Building Bazley's bound for ¹Σ⁺, ³Σ⁺ and ³Π in OH⁷⁺ at R = 1.5 bohr

Two electrons move in the continuum around fixed nuclei: O and H are a distance R apart, where R = 1.5. In atomic units Ĥ = h₁ + h₂ + 1/r₁₂, with h = −∇²/2 − 8/r_O − 1/r_H. Energies omit the nuclear repulsion, 8/1.5 ≈ 5.333. The point group is C∞v, of whose rotations about the z axis only multiples of 45° are used to sort the states. In each of the sectors ¹Σ⁺ (totally symmetric), ³Σ⁺ and ³Π (transforming like x), the levels are E₀ ≤ E₁ ≤ …, with each multiplet counted once. Which configurations carry the lower bound on E₀?

Bounds are rounded outwards (lower ones down, upper ones up). Gaps and percentages come from the printed numbers.

The states of h below −3.5 are counted by the eigenvalues above 1 of its Birman–Schwinger kernel. Expanding that in 1300 Sturmians, with a bound on the rest, shows that eigenvalue number 15 is at most 0.899, so there are only 14: 6×σ + 3×π + δ. Gaussian orbitals |i⟩ approximate those, and 5×σ + 3×π + δ more, marked °, allow for correlation. Bounds on their residuals prove h ≥ Σ eᵢ|i⟩⟨i| − 3.5(1 − P), where P projects on all 27. These are the main ones used below, with their radius about the centre of charge, their mean inverse distance from each kind of centre (which shows where they sit) and their e:

orbital | √⟨r²⟩ | ⟨1/r_O⟩ | ⟨1/r_H⟩ | e
1σ | 0.273 | 8.00 | 0.67 | −32.668
2σ | 0.681 | 1.96 | 0.90 | −8.879
1π | 0.699 | 2.01 | 0.64 | −8.642
3σ | 0.846 | 2.01 | 0.53 | −8.527
4σ | 1.4 | 0.93 | 1.59 | −4.927
2π | 1.4 | 0.91 | 0.77 | −4.294
5σ | 1.5 | 0.90 | 0.58 | −4.121
3π | 1.6 | 0.91 | 0.45 | −4.004
6σ | 1.8 | 0.91 | 0.38 | −3.934
7σ° | 1.1 | 1.73 | 0.87 | −1.628
4π° | 1.3 | 1.65 | 0.59 | −1.220
8σ° | 1.3 | 1.97 | 0.53 | −0.752
2δ° | 0.71 | 2.48 | 0.64 | 0.987
6π° | 0.42 | 5.92 | 0.66 | 18.661
11σ° | 0.37 | 13.95 | 0.66 | 28.322

Without repulsion a configuration has its bare energy, the sum of its e. A state with an electron outside P is only known to lie above −32.668 − 3.5 = −36.168, a ceiling on every bound from these orbitals. Bazley's projection restores part of the repulsion: by Cauchy–Schwarz, 1/r₁₂ is at least the operator that is (Q r₁₂ Q)⁻¹ on a set Q of configurations and 0 elsewhere, so that replacement lowers every level. A bound is set either by an eigenvalue of the matrix inside Q or by something left outside. Q starts from the lowest configuration. Each later step adds the lowest one outside if that holds the bound down, and otherwise the one that gains most at that step. The first few give a certificate: with their bare energies D on a diagonal and a rounded matrix M ≥ Q r₁₂ Q, completing squares in D + M⁻¹ − x leaves as many negative ones as there are eigenvalues below x. That is done with the exact M⁻¹ and shown rounded, without terms under 0.0005, and rounding M and x can leave it a little below the table's row for the same configurations. The conclusions use each table's last row, and not these short certificates.

¹Σ⁺ has 11·12/2 (σ⊗σ) + 6·7/2 (π⊗π) + 2·3/2 (δ⊗δ) = 90 configurations. From above, 64 correlated Gaussians give −60.4901, which leaves 4.8459 to recover from bare (1σ)².

added to Q | its bare energy | bound set by | E₀ ≥ | recovered
(1σ)² | −32.668 − 32.668 = −65.336 | Q's matrix | −61.679 | 75.5%
1σ 11σ° | −32.668 + 28.322 = −4.346 | Q's matrix | −61.575 | 77.6%
1σ 3σ | −32.668 − 8.527 = −41.195 | Q's matrix | −61.487 | 79.4%
1σ 8σ° | −32.668 − 0.752 = −33.420 | Q's matrix | −61.401 | 81.2%
1σ 6σ | −32.668 − 3.934 = −36.602 | Q's matrix | −61.325 | 82.8%
1σ 2σ | −32.668 − 8.879 = −41.547 | Q's matrix | −61.263 | 84.1%
1σ 5σ | −32.668 − 4.121 = −36.789 | Q's matrix | −61.224 | 84.9%
all 90 |  | Q's matrix | −60.816 | 93.3%

For the first three, with x = −61.495:

rows of M | rows of M⁻¹, to four decimals | diagonal of D + M⁻¹ − x
0.274  −0.049  −0.061 | 3.8560  0.6892  0.3735 | 0.0150
−0.049  0.298  −0.044 | 0.6892  3.5098  0.2763 | 60.6588
−0.061  −0.044  0.711 | 0.3735  0.2763  1.4556 | 21.7556

The quadratic form is about 60.659(v₂ + 0.011v₁ + 0.005v₃)² + 21.754(v₃ + 0.017v₁)² + 0.0009v₁². Outside Q nothing is below 1σ 2σ at −41.547, so E₀ ≥ −61.495, against the table's −61.487.

³Σ⁺ has 11·10/2 (σ⊗σ) + 6·5/2 (π⊗π) + 2·1/2 (δ⊗δ) = 71 configurations. From above, 128 correlated Gaussians give −40.0035, which leaves 1.5435 to recover from bare 1σ 2σ.

added to Q | its bare energy | bound set by | E₀ ≥ | recovered
1σ 2σ | −32.668 − 8.879 = −41.547 | 1σ 3σ | −41.195 | 22.8%
1σ 3σ | −32.668 − 8.527 = −41.195 | Q's matrix | −40.200 | 87.3%
1σ 4σ | −32.668 − 4.927 = −37.595 | Q's matrix | −40.169 | 89.3%
1σ 7σ° | −32.668 − 1.628 = −34.296 | Q's matrix | −40.133 | 91.6%
1σ 5σ | −32.668 − 4.121 = −36.789 | Q's matrix | −40.106 | 93.4%
1σ 8σ° | −32.668 − 0.752 = −33.420 | Q's matrix | −40.084 | 94.8%
1σ 11σ° | −32.668 + 28.322 = −4.346 | Q's matrix | −40.073 | 95.5%
all 71 |  | Q's matrix | −40.015 | 99.3%

For the first three, with x = −40.172:

rows of M | rows of M⁻¹, to four decimals | diagonal of D + M⁻¹ − x
0.733  −0.053  −0.186 | 1.4190  0.1077  0.1852 | 0.0440
−0.053  0.733  −0.020 | 0.1077  1.3729  0.0330 | 0.3499
−0.186  −0.020  1.437 | 0.1852  0.0330  0.7203 | 3.2973

The quadratic form is about 3.297(v₃ + 0.056v₁ + 0.010v₂)² + 0.350(v₂ + 0.303v₁)² + 0.0016v₁². Outside Q nothing is below 1σ 5σ at −36.789, so E₀ ≥ −40.172, against the table's −40.169.

³Π has 11·6 (σ⊗π) + 6·2 (π⊗δ) = 78 configurations. From above, 128 correlated Gaussians give −39.5727, which leaves 1.7373 to recover from bare 1σ 1π.

added to Q | its bare energy | bound set by | E₀ ≥ | recovered
1σ 1π | −32.668 − 8.642 = −41.310 | Q's matrix | −39.819 | 85.8%
1σ 3π | −32.668 − 4.004 = −36.672 | Q's matrix | −39.781 | 88.0%
1σ 4π° | −32.668 − 1.220 = −33.888 | Q's matrix | −39.722 | 91.4%
1σ 2π | −32.668 − 4.294 = −36.962 | Q's matrix | −39.692 | 93.1%
1σ 6π° | −32.668 + 18.661 = −14.007 | Q's matrix | −39.674 | 94.2%
1π 3σ | −8.642 − 8.527 = −17.169 | Q's matrix | −39.667 | 94.6%
2δ° 6π° | 0.987 + 18.661 = 19.648 | Q's matrix | −39.663 | 94.8%
all 78 |  | Q's matrix | −39.589 | 99.1%

For the first three, with x = −39.726:

rows of M | rows of M⁻¹, to four decimals | diagonal of D + M⁻¹ − x
0.672  −0.173  −0.133 | 1.6143  0.2637  0.2949 | 0.0303
−0.173  1.473  −0.370 | 0.2637  0.7873  0.3082 | 3.8413
−0.133  −0.370  1.059 | 0.2949  0.3082  1.0890 | 6.9270

The quadratic form is about 6.927(v₃ + 0.043v₁ + 0.044v₂)² + 3.828(v₂ + 0.065v₁)² + 0.0014v₁². Outside Q nothing is below 1σ 2π at −36.962, so E₀ ≥ −39.726, against the table's −39.722.

Taking out of the full Q every configuration with an orbital of one symmetry lowers the bounds by:

orbitals | ¹Σ⁺ | ³Σ⁺ | ³Π
σ | 4.520 (to bare (1σ)²) | 1.532 (to bare 1σ 2σ) | 1.721 (to bare 1σ 1π)
π | 0.160 | 0.021 | 1.721 (to bare 1σ 1π)
δ | 0.003 | under 0.001 | 0.020

The full bounds took 9.1 s. In the vector that attains each (uncertified), the slack comes from the projected repulsion and from replacing h by e. Those two parts reach from the unrounded bound up to that vector's own true energy, and so need not add up to the gap to the Gaussians' upper bound. That gap is also given relative to the ionization energy (the ion's ground energy, from a separate trial function, less this level's upper bound: −32.667 + 60.490 = 27.823 for ¹Σ⁺, −32.667 + 40.003 = 7.336 for ³Σ⁺, −32.667 + 39.572 = 6.905 for ³Π).

sector | leading weights | true − projected repulsion | ⟨h₁ + h₂⟩ − bare | gap
¹Σ⁺ | (1σ)² 0.997, 1σ 3σ 0.00086, 1σ 2σ 0.00062 | 4.7536 − 4.4217 = 0.3319 | 0.0084 | 0.3259 (1.2%)
³Σ⁺ | 1σ 2σ 0.891, 1σ 3σ 0.097, 1σ 4σ 0.0058 | 1.4483 − 1.4402 = 0.0081 | 0.0165 | 0.0115 (0.16%)
³Π | 1σ 1π 0.987, 1σ 3π 0.0062, 1σ 2π 0.0032 | 1.6618 − 1.6486 = 0.0132 | 0.0122 | 0.0163 (0.24%)